Consistent marginals for a spin-½ chain of period two with XX, YY and Z terms

Each cell n ∈ ℤ has two spins ½, with Pauli matrices (Xₙ, Yₙ, Zₙ) and (X′ₙ, Y′ₙ, Z′ₙ), and

H = Σₙ [−X′ₙXₙ₊₁ + YₙY′ₙ + 0.25 Z′ₙ + 2 Zₙ].

Bound the ground-state energy per cell, e, by requiring a cluster's density matrix to look translation invariant.

Gaps and percentages come from the printed, rounded numbers, unless stated otherwise.

On the consecutive sites 1′, 2, 2′, 3, 3′ (written 1′…3′), sharing each term equally among its copies gives

K = −(1/2) (X′₁X₂ + X′₂X₃) + (1/2) (Y₂Y′₂ + Y₃Y′₃) + (1/12) (Z′₁ + Z′₂ + Z′₃) + Z₂ + Z₃,

whose translates add up to H. The sectors of K begin at −2.538 for even parity of the number of steps down from all spins up and −2.66343 for odd. So e ≥ −2.6635 (bounds are verified and rounded outwards). Averaged over translations, the true state has the same reduced density matrix (marginal) on sites 1′, 2, 2′ and on 2′, 3, 3′, and minimizing ⟨K⟩ under that condition raises the bound to −2.6455. To see what matters, each row below requires one more operator to have the same mean on all its copies in the cluster. Each was picked for its gain and simplicity, from up to 13 tried at that step. Any last rows that gained almost nothing are left out.

operator | copies' means in the previous optimal density matrix | e ≥ | part of the full gain so far | lost if only this row is dropped (from unrounded values)
Z′ₙ | −0.917, −0.854, −0.917 | −2.6581 | 30% | 34%
ZₙZ′ₙ | 0.84, 0.94 | −2.6528 | 59% | under 0.1%
Z′ₙZₙ₊₁ | 0.871, 0.853 | −2.6520 | 64% | 26%
X′ₙXₙ₊₁ | 0.379, 0.356 | −2.6517 | 66% | 33%
Z′ₙYₙ₊₁Y′ₙ₊₁ | 0.324, 0.356 | −2.6461 | 97% | 31%

The multipliers of these conditions add terms that cancel between translates. Rounded, they give the certificate

K′ = −0.165 X′₁X₂ − 0.835 X′₂X₃ + 0.5 Y₂Y′₂ + 0.5 Y₃Y′₃ − 0.68 Z′₁ + 0.93 Z′₂ + Z₂ + Z₃ − 0.605 Z′₁Z₂ + 0.605 Z′₂Z₃ − 0.305 Z′₁Y₂Y′₂ + 0.305 Z′₂Y₃Y′₃.

The multiplier of ZₙZ′ₙ rounds to zero. The sectors of K′ begin at −2.6461 for even parity and −2.6461 for odd. So e ≥ −2.6461. The full −2.6455 uses all the conditions, in a separate certificate.

Matrix-product states of bond dimension χ give e ≤ −2.64346 (χ = 2) and −2.643956 (χ = 4 to 32). The best product state found has −2.304886, so the correlation energy is about 0.339070. The table's three lower bounds impose no condition, equal means for the terms of H, and equal marginals. The gap from the third to −2.643956 is given relative to the correlation energy.

best cluster tried of each length | states | no condition | terms of H | marginals | gap | time
1′, 2, 2′ | 8 | −2.678 | −2.678 | −2.678 | 10% | 0.01 s
1…2′ | 16 | −2.794 | −2.658 | −2.658 | 4.1% | 0.02 s
1′…3′ | 32 | −2.6635 | −2.6511 | −2.6455 | 0.46% | 0.02 s
1…3′ | 64 | −2.725 | −2.6503 | −2.64495 | 0.29% | 0.03 s
1…4 | 128 | −2.735 | −2.6501 | −2.644047 | 0.027% | 0.09 s
1…4′ | 256 | −2.699 | −2.6479 | −2.644047 | 0.027% | 0.6 s

Hence −2.644047 ≤ e ≤ −2.643956. The lower bound comes from the marginals on sites 1…4, by a separate certificate that is not printed. On sites 1…4′, operators outside H close 98% of the gap left at −2.6479.

uncertified mean | optimum on 5 spins | on 8 | trial state
X′ₙXₙ₊₁ | 0.358 | 0.355 | 0.355
YₙY′ₙ | −0.358 | −0.355 | −0.355
Z′ₙ | −0.855 | −0.860 | −0.860
Zₙ | −0.858 | −0.860 | −0.860
ZₙZ′ₙ | 0.861 | 0.865 | 0.865
Z′ₙZₙ₊₁ | 0.861 | 0.865 | 0.865
Z′ₙYₙ₊₁Y′ₙ₊₁ | 0.323 | 0.327 | 0.327

The optimum has entropy 0.39 bits on sites 1′…3′ but 0.45 on 1′, 2, 2′, a drop that no translation-invariant state can have. On 1…4′ the drop is 0.44 bits.

With coefficient g on O = Zₙ, equal marginals within sites 1…4 and freshly optimized trial states with χ ≤ 16 give:

g | e ≥ | e ≤ | product state | gap | ⟨O⟩ at the optimum | in the trial state
0.5 | −1.5329 | −1.5274 | −1.1524 | 1.5% | −0.538 | −0.554
1 | −1.8483 | −1.8470 | −1.4577 | 0.33% | −0.707 | −0.710
2 | −2.644047 | −2.643956 | −2.304886 | 0.027% | −0.860 | −0.860
3 | −3.538725 | −3.538713 | −3.259601 | 0.0043% | −0.921 | −0.921
4 | −4.476332 | −4.476329 | −4.250000 | 0.0013% | −0.951 | −0.951